The best order of 7 unequal parallel dipoles in a linear harmonic trap

7 classical particles move on the x axis: 3 of kind A (moment q = 1, trap energy 0.5x²), 2 of kind B (moment q = 1, trap energy 0.5x² − 0.1x), 1 of kind C (moment q = 1, trap energy 0.5x² − 0.2x) and 1 of kind D (moment q = 2, trap energy x²). A pair at distance r adds qq′/r³. Find the order in the ground state, and enclose its energy E₀.

Bounds, including the cost of other orders, are rounded outwards (lower ones down, upper ones up), and the closest rival's energy down and its slack up. Percentages come from the printed bounds.

In a fixed order each pair energy is convex in x′ − x, so it lies above its tangent at trial positions, a constant force 3qq′/r⁴. The particles then decouple. With G the net force on one from the others and the linear term, minimizing kx²/2 − Gx, where k = q, gives E ≥ E_trial − Σ (kx − G)²/(2k) for that whole order. Take AAADBBC at −2.95, −1.92, −0.99, 0.05, 1.09, 2.02, 3.06. For each later particle, a row gives the distance, the pair energy and the force on that particle.
A₁ | 1.03, 0.915, 2.665 | 1.96, 0.133, 0.203 | 3, 0.074, 0.074 | 4.04, 0.015, 0.011 | 4.97, 0.008, 0.005 | 6.01, 0.005, 0.002
A₂ | 0.93, 1.243, 4.01 | 1.97, 0.262, 0.398 | 3.01, 0.037, 0.037 | 3.94, 0.016, 0.012 | 4.98, 0.008, 0.005
A₃ | 1.04, 1.778, 5.129 | 2.08, 0.111, 0.16 | 3.01, 0.037, 0.037 | 4.05, 0.015, 0.011
D₄ | 1.04, 1.778, 5.129 | 1.97, 0.262, 0.398 | 3.01, 0.073, 0.073
B₅ | 0.93, 1.243, 4.01 | 1.97, 0.131, 0.199
B₆ | 1.04, 0.889, 2.564
particle | G | kx | slack
A₁ | −2.96 | −2.95 | 5.0×10⁻⁵
A₂ | −1.797 | −1.92 | 0.0076
A₃ | −1.124 | −0.99 | 0.0090
D₄ | 0.001 | 0.1 | 0.0025
B₅ | 1.228 | 1.09 | 0.0095
B₆ | 1.998 | 2.02 | 0.00024
C₇ | 3.054 | 3.06 | 1.8×10⁻⁵
The rows' pair energies sum to 1.15 + 1.566 + 1.941 + 2.113 + 1.374 + 0.889, and the trap adds 13.080. The minimum for AAADBBC is therefore in [22.084, 22.113].

trial for AAADBBC | lower | upper | gap/E₀
equal spacing 1 from −2.9, matched to the equilibrium | 15.3 | 22.3 | 32%
equilibrium rounded to 0.1 | 18.4 | 22.3 | 18%
equilibrium rounded to 0.01 | 22.084 | 22.113 | 0.13%
equilibrium rounded to 0.001 | 22.11174 | 22.11205 | 0.0014%

The closest rival, AAADBCB, taken at −2.95, −1.92, −0.99, 0.05, 1.09, 2.02, 3.05, has the unbalanced forces −0.011, 0.123, −0.133, −0.1, 0.133, −0.023, 0.011, so it can't go below its energy less its slack, 22.216 − 0.029 = 22.187. Certifying all 420 orders at their equilibria, in interval arithmetic, took 1.2 s. The table has the lowest 14 and the highest two.
rank | order | spacings | E, at least
1 | AAADBBC | 1.03, 0.92, 1.04, 1.05, 0.93, 1.04 | 22.11203
2 | AAADBCB | 1.03, 0.92, 1.04, 1.05, 0.93, 1.03 | 22.215
3 | AADABBC | 1.04, 1.09, 1.03, 0.88, 0.92, 1.03 | 22.291
4 | AAADCBB | 1.03, 0.92, 1.04, 1.05, 0.92, 1.03 | 22.308
5 | AABDABC | 1.03, 0.92, 1.04, 1.04, 0.93, 1.04 | 22.320
6 | AADBABC | 1.04, 1.09, 1.03, 0.88, 0.92, 1.03 | 22.379
7 | AADABCB | 1.04, 1.09, 1.03, 0.88, 0.92, 1.03 | 22.394
8 | ABADABC | 1.03, 0.92, 1.04, 1.04, 0.93, 1.04 | 22.412
9 | AABDBAC | 1.03, 0.92, 1.04, 1.04, 0.92, 1.04 | 22.412
10 | AABDACB | 1.03, 0.92, 1.04, 1.04, 0.93, 1.03 | 22.423
11 | AAABDBC | 1.03, 0.92, 0.88, 1.02, 1.10, 1.05 | 22.462
12 | AADBBAC | 1.04, 1.09, 1.03, 0.88, 0.91, 1.03 | 22.471
13 | AADBACB | 1.04, 1.09, 1.03, 0.88, 0.92, 1.03 | 22.482
14 | AADACBB | 1.04, 1.09, 1.03, 0.88, 0.91, 1.03 | 22.486
419 | CBABAAD | 1.01, 0.90, 0.86, 0.84, 0.86, 1.08 | 25.83
420 | CBBAAAD | 1.01, 0.90, 0.85, 0.84, 0.86, 1.08 | 25.91
The first equilibrium's energy is at most 22.11204. So 22.11203 ≤ E₀ ≤ 22.11204, and the ground state is AAADBBC. Any other order costs at least 0.10 more, about 0.45% of E₀.